A conformal image of the disc, of degree 5 and with twofold symmetry

The region is the image of |z| < 1 under f = z + z³/3 + z⁵/15. Bound the lowest eigenvalue λ of the continuum −∇² with a hard wall.

Bounds are rounded outwards (lower ones down, upper ones up). Gaps and percentages come from the printed bounds.

Here f′ = 1 + z² + z⁴/3. As (1 − z²)f′ = 1 − 2z⁴/3 − z⁶/3 has a positive real part, f is close-to-convex and so one-to-one (Kaplan). Pulled back to the disc, with z = r exp(iθ), the problem is −∇²ψ = λ|f′|²ψ. The area is π(1 + 1/3 + 1/45) ≤ 1.35556π, so with j = 2.4048255…, Faber–Krahn gives λ ≥ j²/1.35556 ≥ 4.266. The trial state 1 − r² gives λ ≤ 1/(1/6 + 1/60 + 1/1890) ≤ 5.439. The torsion function solves −∇²w₁ = |f′|² term by term:

source | term of w₁ | ∫source×w₁/π
1 | (1 − r²)/4 | 317/2160
r⁴ | (1 − r⁶)/36 | 37/1440
r⁸/9 | (1 − r¹⁰)/900 | 0.00117
2r² × cos 2θ | (r² − r⁴)/6 × cos 2θ | 17/1080
2r⁶/3 × cos 2θ | (r² − r⁸)/90 × cos 2θ | 0.00213
2r⁴/3 × cos 4θ | (r⁴ − r⁶)/30 × cos 4θ | 1/2700

The last column adds up to m₁ ≤ 0.19187. The disc with the same torsional rigidity πm₁ has a lower level (Kohler-Jobin), so λ ≥ j²/√(8m₁) ≥ 4.6678. Iterate −∇²wₙ₊₁ = |f′|²wₙ exactly, with mₙ = ∫|f′|²wₙ/π and m₀ = area/π. Then wₙ has the energy m₂ₙ₋₁/m₂ₙ, an upper bound, and the variance m₂ₙ₋₂/m₂ₙ − (m₂ₙ₋₁/m₂ₙ)². From below, Payne–Rayner's (∫ψ)² ≥ (4π/λ)∫ψ² gives λ²ⁿ⁺¹ ≥ 4/m₂ₙ, and Temple can use λ₂ ≥ 8.53, twice Faber–Krahn's bound (Krahn–Szegő).

n | m₂ₙ₋₁ | m₂ₙ | variance | Payne–Rayner | Temple | upper | Temple's gap/upper | time so far
1 | 0.1918642 | 0.03611912 | 9.313 | 4.8022 | 2.417 | 5.312 | 54% | 2 ms
2 | 0.007032293 | 0.001378486 | 0.18 | 4.9264 | 5.049 | 5.102 | 1.0% | 10 ms
3 | 0.0002706732 | 5.317338×10⁻⁵ | 0.0123 | 4.9730 | 5.0868 | 5.0904 | 0.071% | 30 ms

The best mixtures of the first two, three and four iterates put λ in [5.064, 5.094], [5.08895, 5.08939] and [5.089359, 5.089361]. Against the last upper bound, Faber–Krahn is 16% too low, and Kohler-Jobin 8.3%.